A ring of 23 squares around 1/2 of a flux quantum

· · · · A ·
B C D E F G
H ○ ○ ○ ○ I
J K ○ L M N
O P Q R S T
U V W · · ·

A flux f = 1/2 threads the hole ○, and the lettered unit squares are field-free, with Neumann walls. Bound the lowest eigenvalue λ₁ of the continuum magnetic Laplacian.

Bounds, including those on the difference between two levels, are rounded outwards (lower ones down, upper ones up). Gaps and that difference come from the printed bounds.

For an upper bound, let ψ have constant modulus, and let its phase change only across the strips from the hole to the outside: C, D, E, H and I of length 1; AF, JK, LR, MS and QW of length 2; KPV and LMN of length 3. They cross at right angles in K, L and M, and add like resistors, to Σ1/length = 49/6, so λ₁ ≤ π²/(23×49/6) ≤ 0.0526.

From below, split ψ into its means on the squares and a remainder, which costs at least π². That gives 1/λ₁ ≤ 1/a + 1/π², where a is the lowest level of the squares' graph Laplacian, with the phase π on PQ and VW. Less 0.0249, that matrix has these Gaussian pivots:

square | neighbours | diagonal | pivot
A | F | 0.9751 | 0.975
B | C H | 1.9751 | 1.975
C | B D | 1.9751 | 1.469
D | C E | 1.9751 | 1.294
E | D F | 1.9751 | 1.202
F | A E G | 2.9751 | 1.118
G | F I | 1.9751 | 1.081
H | B J | 1.9751 | 1.063
I | G N | 1.9751 | 1.018
J | H K O | 2.9751 | 2.005
K | J P | 1.9751 | 1.476
L | M R | 1.9751 | 1.975
M | L N S | 2.9751 | 2.469
N | I M T | 2.9751 | 1.569
O | J P U | 2.9751 | 2.300
P | K O Q V | 3.9751 | 2.513
Q | P R W | 2.9751 | 2.577
R | L Q S | 2.9751 | 1.955
S | M R T | 2.9751 | 1.661
T | N S | 1.9751 | 0.249
U | O V | 1.9751 | 1.378
V | P U W | 2.9751 | 1.321
W | Q V | 1.9751 | 0.00072

All 23 are positive, so a > 0.0249 and λ₁ ≥ 0.0248. On Crouzeix–Raviart triangles of diameter h:

h | edges | Liu's bound | linear Ritz | gap/Ritz | time
1 | 156 | 0.0267 | 0.0318 | 16% | 20 ms
1/2 | 588 | 0.0280 | 0.0301 | 7.0% | 30 ms
1/4 | 2280 | 0.02860 | 0.02940 | 2.7% | 60 ms
1/8 | 8976 | 0.02883 | 0.02915 | 1.1% | 0.3 s

Given Liu's bound on a higher level, Lehmann–Goerisch with quartic elements encloses two.

f | graph bound | given | λ₁ | λ₂ | strips' bound
1/16 | 0.000514 | λ₃ ≥ 0.187 | 0.0006095 to 0.0006096 | 0.1351 to 0.1352 | 3π²/36064 ≤ 0.000822
1/8 | 0.00204 | λ₃ ≥ 0.203 | 0.002430 to 0.002431 | 0.1218 to 0.1219 | 3π²/9016 ≤ 0.00329
1/4 | 0.00810 | λ₃ ≥ 0.24 | 0.009572 to 0.009573 | 0.09335 to 0.09337 | 3π²/2254 ≤ 0.0132
3/8 | 0.0174 | λ₃ ≥ 0.275 | 0.02055 to 0.02056 | 0.06865 to 0.06866 | 27π²/9016 ≤ 0.0296
7/16 | 0.0223 | λ₃ ≥ 0.289 | 0.02620 to 0.02621 | 0.05952 to 0.05953 | 3π²/736 ≤ 0.0403
1/2 | 0.0248 | λ₃ ≥ 0.294 | 0.02898 to 0.02899 | 0.05557 to 0.05558 | 6π²/1127 ≤ 0.0526

At f = 1/2 they avoid crossing by 0.0265 to 0.0266, and the lower quartic state has these probabilities, in percent and uncertified:

  ·   ·   ·   · 0.9   ·
1.9 0.9 0.1 0.2 0.9 1.9
3.4   ○   ○   ○   ○ 3.3
5.2 5.9   ○ 6.3 5.7 4.9
6.3 6.5 6.7 6.5 6.1 5.7
6.8 6.9 7.0   ·   ·   ·